Band minimum with Raman-type spin–orbit coupling, in a rectangular lattice with plane group p2gg

A spin-½ particle in the infinite plane has H = p² + 0.6 p₁σy + 0.05 σz + V, where p₁ and p₂ are the components of −i∇ along ∇x and across it (on the side of ∇y), and

V = 0.6 C₁ + 0.6 C₂ − 0.8 C₃
C₁ = cos x cos y
C₂ = cos 2y
C₃ = sin x sin 2y

The coordinates are the phases bᵢ·r of the cell's reciprocal basis, so ∇² = ∂x² + 0.75∂y², with energies in units of ħ²b₁²/2m. Reciprocal vectors G = (h, j) have integer entries, and |G|² = h² + 0.75j². Bound its least energy E₁ over all Bloch vectors.

Bounds are rounded outwards (lower ones down, upper ones up), and squared distances are rounded up. Percentages come from the printed numbers.

Term by term V ≥ −(0.6×1 + 0.6×1 + 0.8×1) = −2, and subdividing the cell proves V ≥ v = −1.06. First bound E₀, the least energy of p² + V, whose eigenfunction is positive and so fully symmetric.

function | t = p² | mean square
f₁ = 1 | 0 | 1
f₂ = cos x cos y | 1.75 | 1/4
f₃ = cos 2y | 3 | 1/2
f₄ = sin x sin 2y | 4 | 1/4
f₅ = cos x cos 3y | 7.75 | 1/4
f₆ = cos 4y | 12 | 1/2
f₇ = sin x sin 4y | 13 | 1/4

C₁f₁ = f₂
C₂f₁ = f₃
C₃f₁ = f₄
Vf₁ = 0.6 f₂ + 0.6 f₃ − 0.8 f₄
C₁f₃ = (1/2) f₂ + (1/2) f₅
C₂f₃ = (1/2) f₁ + (1/2) f₆
C₃f₃ = (1/2) f₇
Vf₃ = 0.3 f₁ + 0.3 f₂ + 0.3 f₅ + 0.3 f₆ − 0.4 f₇

Orthogonal to f₁ and f₃, p² + V ≥ t + v ≥ 1.75 − 1.06 = 0.69. So E = −0.193 is a lower bound if the Schur complement of p² + V − E on f₁ and f₃ is nonnegative. Each other function lowers that by at most the product of its couplings over t + v − E, which leaves [[a, b], [b, c]], with
a = 0.193 − 0.09/0.883 − 0.16/3.133 ≥ 0.04
c = 1.5965 − 0.0225/0.883 − 0.0225/6.883 − 0.045/11.133 − 0.04/12.133 ≥ 1.5604
|b| = |0.3 − 0.045/0.883| ≤ 0.2491
As a > 0 and ac ≥ b², E₀ ≥ −0.193. From above, f₁ + u f₃ has energy (0.6 u + 1.5 u²)/(1 + 0.5 u²), and u = −0.2 gives E₀ ≤ −0.058. More functions give −0.13160 ≤ E₀ ≤ −0.13159.

Without V the least energy is min [p² − √(0.36 p² + 0.0025)] = −349/3600, so E₁ ≥ −1.1570. Multiplying the minimizing spinor plane wave by that eigenfunction gives E₁ ≤ E₀ − 349/3600 ≤ −0.2285. Completing squares, H = (p₁ + 0.3σy)² + p₂² − 0.09 + 0.05σz + V. A gauge field, even a matrix one, can't bring the kinetic energy below that of the spinor's modulus, so this diamagnetic inequality gives E₁ ≥ E₀ − 0.09 − 0.05 ≥ −0.2716. Or give a share s of p² to the spin terms and the rest to V, and add the two parts' least energies. These rows include the best of s = 0.1, 0.2, …, 0.9:

s | spin part ≥ | lattice part ≥ | E₁ ≥
0.3 | −0.3021 | −0.1767 | −0.4788
0.5 | −0.1835 | −0.2284 | −0.4119
0.7 | −0.1335 | −0.3216 | −0.4551

V's symmetries, with the spin turned to match and time reversed for each reflection, leave 1/4 of the zone, a quadrilateral with corners Γ = (0, 0), Y = (0, 1/2), X = (1/2, 0) and S = (1/2, 1/2). Keep 142 spinor waves, and use H ≥ p² − 0.6 |p| − 1.11 on the rest, with |p| ≥ |G| − max |k|, in a Schur complement at energy 0.5, to get a lower matrix. Cut the domain into cells, and let μ be the lower matrix's least eigenvalue at k, which is at most the lowest band there. For any point c, μ − |k − c|² is concave in k, so its least value at the corners bounds the whole cell. With rounded entries, eight triangles give E₁ ≥ −0.2294:

corners | μ there | c | squared distance to c | least difference
Γ, Y, (1/4, 1/4) | −0.1853, −0.0291, −0.1865 | (0.13, 0.13) | 0.0296, 0.1196, 0.0252 | −0.2149
Γ, (1/4, 0), (1/8, 1/8) | −0.1853, −0.2277, −0.1977 | (0.21, 0) | 0.0441, 0.0016, 0.0190 | −0.2294
(1/8, 1/8), (1/4, 0), (1/4, 1/4) | −0.1977, −0.2277, −0.1865 | (0.25, 0.02) | 0.0239, 0.0003, 0.0397 | −0.2280
(1/4, 0), (3/8, 0), (3/8, 1/8) | −0.2277, −0.2220, −0.2116 | (0.29, 0.01) | 0.0017, 0.0073, 0.0172 | −0.2294
(1/4, 0), (3/8, 1/8), (1/4, 1/4) | −0.2277, −0.2116, −0.1865 | (0.28, 0.03) | 0.0016, 0.0158, 0.0372 | −0.2293
(1/4, 1/4), Y, S | −0.1865, −0.0291, −0.0414 | (1/4, 1/4) | 0, 0.1094, 0.1094 | −0.1865
(1/4, 1/4), X, S | −0.1865, −0.1877, −0.0414 | (0.38, 0.12) | 0.0296, 0.0252, 0.1227 | −0.2161
(3/8, 0), X, (3/8, 1/8) | −0.2220, −0.1877, −0.2116 | (0.38, 0.01) | 0.0001, 0.0145, 0.0100 | −0.2221

Ritz's value at about (0.287, 0), found by the bisection below, gives E₁ ≤ −0.228846. The slack is the distance to the best upper bound, as a share of E₀ − E₁ ≈ 0.0973. Now bisect the worst cell repeatedly, each half keeping its parent's bound if that is better. Here the corner values and distances aren't rounded.

method | E₁ ≥ | slack | time
diamagnetic | −0.2716 | 44% | –
sharing, s = 0.5 | −0.4119 | 188% | –
two triangles | −0.2513 | 23% | 36 ms
eight triangles | −0.22927 | 0.44% | 0.2 s
30 triangles | −0.228849 | 0.0031% | 0.9 s

So −0.228849 ≤ E₁ ≤ −0.228846. At Γ the band is at least −0.1853, so the minimum isn't there. The spin terms gain between 1.00 and 1.01 times what they do without V. At other couplings:

spin–orbit terms times | E₀ − E₁ | without V | a near-best k
0.5 | [0.0508, 0.0509] | 0.0500 | (0, 0)
1 | [0.0972, 0.0973] | 0.0969 | (0.29, 0)
1.5 | [0.2057, 0.2058] | 0.2056 | (0.45, 0)